Anisotropic chiral Rabi model with a Stark term: lowest level of a sector

A doublet (σz = ±1, σ₊ = σ₋† = |↑⟩⟨↓|) couples to untruncated oscillators a and b. In units of a's quantum,
H = a†a + 2b†b + 0.25σz + 0.5σz a†a + 0.6(aσ₊ + a†σ₋) + 0.8(b†σ₊ + bσ₋).
Enclose the lowest energy E among the states that H connects to |0,0,↓⟩ (no quanta in a, none in b).

Bounds are rounded outwards (lower ones down, upper ones up). Gaps, misses and percentage errors come from the printed numbers.

aσ₊ annihilates |0,0,↓⟩, and b†σ₊ and a†σ₋ alternately generate |0,0,↓⟩, |0,1,↑⟩, |1,1,↓⟩, |1,2,↑⟩, |2,2,↓⟩, …. In this chain d(n) = ⟨n|H|n⟩ and β(n) = ⟨n−1|H|n⟩², counting sites from 0.
|j,j,↓⟩: d(2j) = j + 2j − 0.25 − 0.5j = 2.5j − 0.25, β(2j) = 0.36j.
|j,j+1,↑⟩: d(2j+1) = j + 2(j+1) + 0.25 + 0.5j = 3.5j + 2.25, β(2j+1) = 0.64(j+1).
Thus d = −0.25, 2.25, 2.25, 5.75, 4.75, 9.25, 7.25, 12.75, … and β = 0, 0.64, 0.36, 1.28, 0.72, 1.92, 1.08, 2.56, ….

For any weight q > 0, a link can lower the energy by at most qψ(n)² + (β/q)ψ(n−1)², by a completed square. So H ≥ diag R, with R(n) = d(n) − q(n) − β(n+1)/q(n+1) and q(0) = 0. The weights q(2j) = 2.5j and q(2j+1) = 2.5(j+1) give
R(2j) = 2.5j − 0.25 − 2.5j − 0.256 = −0.506,
R(2j+1) = 3.5j + 2.25 − 2.5(j+1) − 0.144 = j − 0.394.
So R = −0.506, −0.394, −0.506, 0.606, −0.506, … and E ≥ R(0) = −0.506.

Now keep sites 0 to 3 exact. For the tail, q(2j) = 2j and q(2j+1) = 2(j+1) give
R(2j) = 2.5j − 0.25 − 2j − 0.32 = 0.5j − 0.57,
R(2j+1) = 3.5j + 2.25 − 2(j+1) − 0.18 = 1.5j + 0.07.
Beyond site 3, R(n) ≥ R(4) = 0.43 ≥ x = −0.4959, so there the pivots of H − x, eliminated inwards by p(n) = d(n) − x − β(n+1)/p(n+1), are at least q(n). From q(4) = 4, rounding down:
p(3): 6.2459 − 0.72/4 → 6.0659
p(2): 2.7459 − 1.28/6.0659 → 2.5348
p(1): 2.7459 − 0.36/2.5348 → 2.6038
p(0): 0.2459 − 0.64/2.6038 → 0.0001
All are positive, so E ≥ −0.4959. The state ψ = (100, −31, 7, −1) has Σψ² = 11011 and Σdψ² = −2500 + 2162.25 + 110.25 + 5.75 = −221.75, and the links subtract 2(3100√0.64 + 217√0.36 + 7√1.28) ≥ 5236.2, so ⟨H⟩ ≤ (−221.75 − 5236.2)/11011 ≤ −0.4956.

The coupling lowers the level by S = d(0) − E ≈ 0.246. Each row is a separate certificate, whose pivots keep more digits than the worked ones.
last site kept | lower (pivots) | upper (chain cut there) | gap/S | time
1 | −0.500 | −0.484 | 0.065 | 2 ms
2 | −0.4964 | −0.4948 | 0.0065 | 3 ms
3 | −0.495798 | −0.495767 | 1.3e-4 | 2 ms
4 | −0.4957916 | −0.4957900 | 6.5e-6 | 3 ms
5 | −0.495790971 | −0.495790953 | 7.3e-8 | 4 ms

The bound −0.506 misses by 4.2% of S, of which 96.0% is ⟨R⟩ − R(0) and 4.0% the dropped squares. Uncertified, ⟨a†a⟩ ≈ 0.00498, ⟨b†b⟩ ≈ 0.0910 and ⟨σz⟩ ≈ −0.828.

Second-order perturbation theory about site 0 gives −0.25 − 0.64/2.5 ≈ −0.50600, which is too low by 4.2% of S. Fourth order adds (0.64/2.5²)(0.64/2.5 − 0.36/2.5) ≈ 0.01147, and the sum, −0.49453, is too high by 0.51% of S.

With the couplings scaled by λ, new round weights, and the miss and S taken from each row's upper bound:
λ | bound from the least R | E | its miss/S
0.25 | −0.2660000 | [−0.2659556, −0.2659555] | 0.28%
0.5 | −0.314000 | [−0.313305, −0.313304] | 1.1%
1.5 | −0.8260 | [−0.7805, −0.7804] | 8.6%
2 | −1.274 | [−1.150, −1.149] | 14%
3 | −2.1700 | [−2.1028, −2.1027] | 3.6%